Diffusion coefficient of a generalized exclusion process with up to 3 particles a site

Each site of an infinite chain holds 0 to 3 particles. Strings of adjacent sites change at these rates:
10 ⇌ 01: 1 both ways
11 ⇌ 02: 2 forward, 1 back
12 ⇌ 03: 2 forward, 4 back
20 ⇌ 11: 1 forward, 2 back
21 ⇌ 12: 4 both ways
22 ⇌ 13: 1/4 forward, 1 back
30 ⇌ 21: 4 forward, 2 back
31 ⇌ 22: 1 forward, 1/4 back
32 ⇌ 23: 3 both ways
In equilibrium the sites are independent, and 0, 1, 2, 3 have probabilities 27/43, 9/43, 6/43, 1/43. Particles are conserved, so there is no gap: if nothing else is conserved, hydrodynamics predicts that a wave of small wave number k relaxes at the rate Dk². Bound the Green–Kubo coefficient D.

Bounds are rounded outwards (lower ones down, upper ones up). Percentages come from the printed bounds, and the one after “at least” is rounded down.

The density is 24/43, and the particle number's variance per site is χ = 1230/1849. By the Varadhan–Spohn formula, Dχ is the infimum of ΣPc(d + δG)². The sum is over the forward moves, of probability P, rate c and particle displacement d, and δG is the change in any weighted count G of local patterns. G = 0 gives Dχ ≤ (243/1849) + (81/1849)(2) + (54/1849)(2) + (162/1849) + (54/1849)(4) + (36/1849)(1/4) + (27/1849)(4) + (9/1849) + (6/1849)(3) = 1035/1849, so D ≤ 69/82.

Upper bounds. Let N count a pattern, with * for any site. Scaling one count optimally removes b²/A, where b = ΣPc·d·δG and A = ΣPc·δG². For G = N(12) − N(21), the flux Pc, in units of 1/3418801, splits by (d, δG) as (1, −1): 460728, (1, 0): 902457, (1, 1): 370980, (1, 2): 179550. The distinct gains from a pattern of up to 2 sites that contains no 0, alone or less its mirror image:
G | b | A | D ≤
N(12) | 0.03939 | 0.2256 | 0.8312
N(13) | −702/79507 | 0.03095 | 0.8377
N(23) | 216/79507 | 0.02335 | 0.8410
N(12) − N(21) | 0.07879 | 0.4533 | 0.8209
N(13) − N(31) | −0.01766 | 0.05830 | 0.8335
N(23) − N(32) | 432/79507 | 0.06034 | 0.8408
Together, N(12) − N(21), N(13) − N(31) and N(23) − N(32) have A = [[0.45335,−0.023329,0.033991], [−0.023329,0.058299,−0.019065], [0.033991,−0.019065,0.060337]] and b = (0.078786, −0.017659, 432/79507). The weights −A⁻¹b = (−0.167, 0.265, 0.0875) remove b·A⁻¹b, and give D ≤ 0.8155.

Lower bounds. Take other reversible rates a, of either sign, on the same moves, such that forward minus backward rates in a window equal h(window less its last site) − h(window less its first). Then ΣPa·δG = 0 for every G, and Cauchy–Schwarz gives Dχ ≥ (ΣPad)²/Σ(Pa²/c).
With each rule padded to 2 sites, take a = 6 for 10→01, 14 for 11→02, 11 for 12→03, 7 for 20→11, 12 for 21→12, 4 for 22→13, 22 for 30→21, 16 for 31→22, 15 for 32→23. Then h = 6[1] + 7[2] + 22[3], where brackets test a pattern. So Dχ ≥ (5940/1849)²/(38160/1849), and D ≥ 0.7517.

Optimizing over all patterns, or all such rates, within a window:
sites | independent choices of a | D ≥ | D ≤ | seconds
2 | 3 | 0.7524 | 0.8155 | 0.01
3 | 3 | 0.7524 | 0.8139 | 0.06
4 | 24 | 0.8108 | 0.8136 | 1
5 | 78 | 0.8114 | – | 1

So 0.8114 ≤ D ≤ 0.8136, a width of 0.27% of the upper bound. The uncorrelated estimate G = 0 is too high by at least 3.4%. With the same rates at other densities (a on 4 sites, G on 3):
density | bound from G = 0 | D ≥ | D ≤
840/20467 | 0.8923 | 0.8907 | 0.8908
120/829 | 0.8105 | 0.8020 | 0.8024
8/5 | 1.116 | 1.032 | 1.052
120/49 | 1.770 | 1.678 | 1.694